Ground-space overlaps and the gap of a 5-state chain with a matrix-product ground state

On an infinite chain with the states |0⟩, |1⟩, |2⟩, |3⟩, |4⟩, Ω has amplitudes ⋯A(s₁)A(s₂)⋯, where
A(0) = [[1,1,0], [0,1,0], [0,0,0]]
A(1) = [[0,1,0], [1,2,0], [0,0,0]]
A(2) = [[0,0,1], [0,0,1], [1,0,0]]
A(3) = [[0,0,1], [0,0,1], [2,1,0]]
A(4) = [[0,1,0], [1,0,0], [0,0,0]]
In H = Σhᵢ, each h projects 2 adjacent sites on the kernel of their density matrix in Ω. Bound the bulk gap Δ.

All bounds are rounded outwards (lower ones down, upper ones up). Percentages come from the printed bounds.

The entries of A(s₁)A(s₂) give the 2-site states that occur in Ω:
(1,1): |00⟩ + |01⟩ + |04⟩ + |11⟩ + |14⟩ + |22⟩ + 2|23⟩ + |32⟩ + 2|33⟩ + |41⟩ + |44⟩
(1,2): 2|00⟩ + 3|01⟩ + |04⟩ + |10⟩ + 2|11⟩ + |23⟩ + |33⟩ + |40⟩ + 2|41⟩
(1,3): 2|02⟩ + 2|03⟩ + |12⟩ + |13⟩ + |42⟩ + |43⟩
(2,1): |01⟩ + |04⟩ + |10⟩ + 2|11⟩ + 2|14⟩ + |22⟩ + 2|23⟩ + |32⟩ + 2|33⟩ + |40⟩
(2,2): |00⟩ + 2|01⟩ + 3|10⟩ + 5|11⟩ + |14⟩ + |23⟩ + |33⟩ + |40⟩ + |41⟩ + |44⟩
(2,3): |02⟩ + |03⟩ + 3|12⟩ + 3|13⟩ + |42⟩ + |43⟩
(3,1): |20⟩ + 2|30⟩ + |31⟩ + |34⟩
(3,2): |20⟩ + |21⟩ + |24⟩ + 3|30⟩ + 4|31⟩ + 2|34⟩
(3,3): |22⟩ + |23⟩ + 3|32⟩ + 3|33⟩
They span 9 of 25 dimensions. Products of length 2 span all 3×3 matrices and 3 sites have exactly 9 zero-energy states. So on any longer stretch those differ only by their end indices, and Ω is the infinite chain's only one.

Lower bounds. Let εₘ be the least nonzero level of m consecutive terms with open ends. Terms more than 1 apart commute, so their products are ≥ 0, and ‖h‖ ≤ 1. Squaring the block and adding its translates, as Knabe did, then gives Δ ≥ (mεₘ − 1)/(m − 1), which no length below makes positive. A semidefinite program also finds a γ for which H² − γH splits into positive m-term pieces and positive distant products, so Δ ≥ γ.
m | largest matrix | εₘ ≥ | unknowns in the program | γ | seconds
2 | 51 | 0.0584 | 56 | fails (≈ −0.24) | 0.04
3 | 241 | 0.0616 | 2185 | 0.0666 | 5
4 | 1035 | 0.0605 | – | not run | 2

The transfer map E(X) = ΣA(s)XA(s)ᵀ is [[1,1,1,3,2], [0,1,2,3,2], [0,2,1,3,2], [2,2,2,5,2], [5,2,2,1,0]] on X₁₁,X₁₂,X₂₁,X₂₂,X₃₃ and [[0,0,3,1], [0,0,3,1], [3,1,0,0], [3,1,0,0]] on X₁₃,X₂₃,X₃₁,X₃₂. From (x + 4)(x + 3)(x + 1)x²(x − 1)²(x − 4)(x − 10) = 0 its top eigenvalue is λ = 10, with left eigenvector L = [[1,1,0], [1,2,0], [0,0,1]] and right R = [[16,16,0], [16,26,0], [0,0,17]]. The next in modulus is 4, so the correlation length is 1.09.

Inner products of n-site ground states are entries of Eⁿ, here block by block:
E²: [[17,14,14,26,12], [16,15,14,26,12], [16,14,15,26,12], [22,22,22,45,22], [7,13,13,32,20]]; [[12,4,0,0], [12,4,0,0], [0,0,12,4], [0,0,12,4]]
E³: [[129,135,135,277,142], [128,135,136,277,142], [128,136,135,277,142], [222,222,222,445,222], [171,150,150,279,130]]; [[0,0,48,16], [0,0,48,16], [48,16,0,0], [48,16,0,0]]
They fix δ = ‖G_XY G_YZ − G_XYZ‖, where G projects on the zero-energy states of adjacent stretches X, Y, Z. Following Fannes, Nachtergaele and Werner, cover the chain by blocks XY of m terms, s = |X| = |Z| sites apart. Each is at least εₘ(1 − G), and those projectors add up to an operator with gap at least 1 − 2δ. Averaging over the s placements gives Δ ≥ (s/m)εₘ(1 − 2δ):
2+1+2 sites: δ ≤ 0.892, no bound
2+2+2 sites: δ ≤ 0.383, Δ ≥ (2/3)·0.0616·0.234 ≥ 0.00960
3+2+3 sites: δ ≤ 0.363, Δ ≥ (3/4)·0.0605·0.274 ≥ 0.0124
Nachtergaele's martingale method instead sorts an excitation by the leftmost site Z at which it leaves the ground space. If YZ has n sites and m terms, X is infinite and δ√n < 1, then Δ ≥ εₘ(1 − δ√n)²/m:
∞+2+1 sites: δ ≤ 0.583, δ√3 ≤ 1.01, no bound
∞+3+1 sites: δ ≤ 0.152, δ√4 ≤ 0.304, Δ ≥ 0.0616·0.696²/3 ≥ 0.00994
∞+4+1 sites: δ ≤ 0.0989, δ√5 ≤ 0.222, Δ ≥ 0.0605·0.778²/4 ≥ 0.00915

One site has density matrix [[210,320,0,0,132], [320,530,0,0,206], [0,0,101,133,0], [0,0,133,239,0], [132,206,0,0,90]]/1170. A single mode Σₓe^(ikx)(Oₓ − ⟨O⟩)Ω is orthogonal to Ω, so Δ is at most its energy f/S, where f and S are the Fourier sums over all x of ⟨O₀†HOₓ⟩ and of the connected Cₓ = ⟨O₀†Oₓ⟩. Cₓ and S come from unrounded values. The 9 best distinct bounds from the |s⟩⟨t|, with k the best multiple of π/2 or π/3 for each O:
O | ⟨O⟩ | C₀, C₁, C₂ | f | k | S | Δ ≤
|0⟩⟨3| | 0 | 239/1170, 0, 0.0225 | 0.129 | 0 | 181/702 | 0.501
|1⟩⟨0| | 32/117 | 0.105, 0.0117, −0.00169 | 0.06188 + 0.01566 cos k | 2π/3 | 0.09616 | 0.563
|1⟩⟨1| | 53/117 | 0.248, 0.0618, 0.00984 | 0.163 + 0.0397 cos k | 0 | 0.391 | 0.519
|1⟩⟨2| | 0 | 101/1170, 0, 44/4875 | 0.04453 | 0 | 883/8190 | 0.414
|1⟩⟨3| | 0 | 239/1170, 0, 143/4500 | 0.0897 | 0 | 0.280 | 0.321
|1⟩⟨4| | 103/585 | 0.0459, −0.00160, −0.000128 | 0.02863 − 0.004538 cos k | 0 | 0.04298 | 0.561
|3⟩⟨0| | 0 | 7/39, 0, 0.0225 | 0.107 | 0 | 409/1755 | 0.460
|3⟩⟨1| | 0 | 53/117, 0, 143/4500 | 0.277 | 0 | 0.529 | 0.524
|3⟩⟨4| | 0 | 1/13, 0, 37/3900 | 0.04515 | 0 | 163/1638 | 0.454
Optimizing a plane wave of one tensor that replaces the A's on 1, 2, 3 sites (36, 180, 900 parameters, 5 s) gives Δ ≤ 0.0763, 0.0750, 0.0747 at k = 0.

So 0.0666 ≤ Δ ≤ 0.0747, a width of 11% of the upper bound. Overlapping blocks reach 17% of the upper bound, and the martingale method 13%.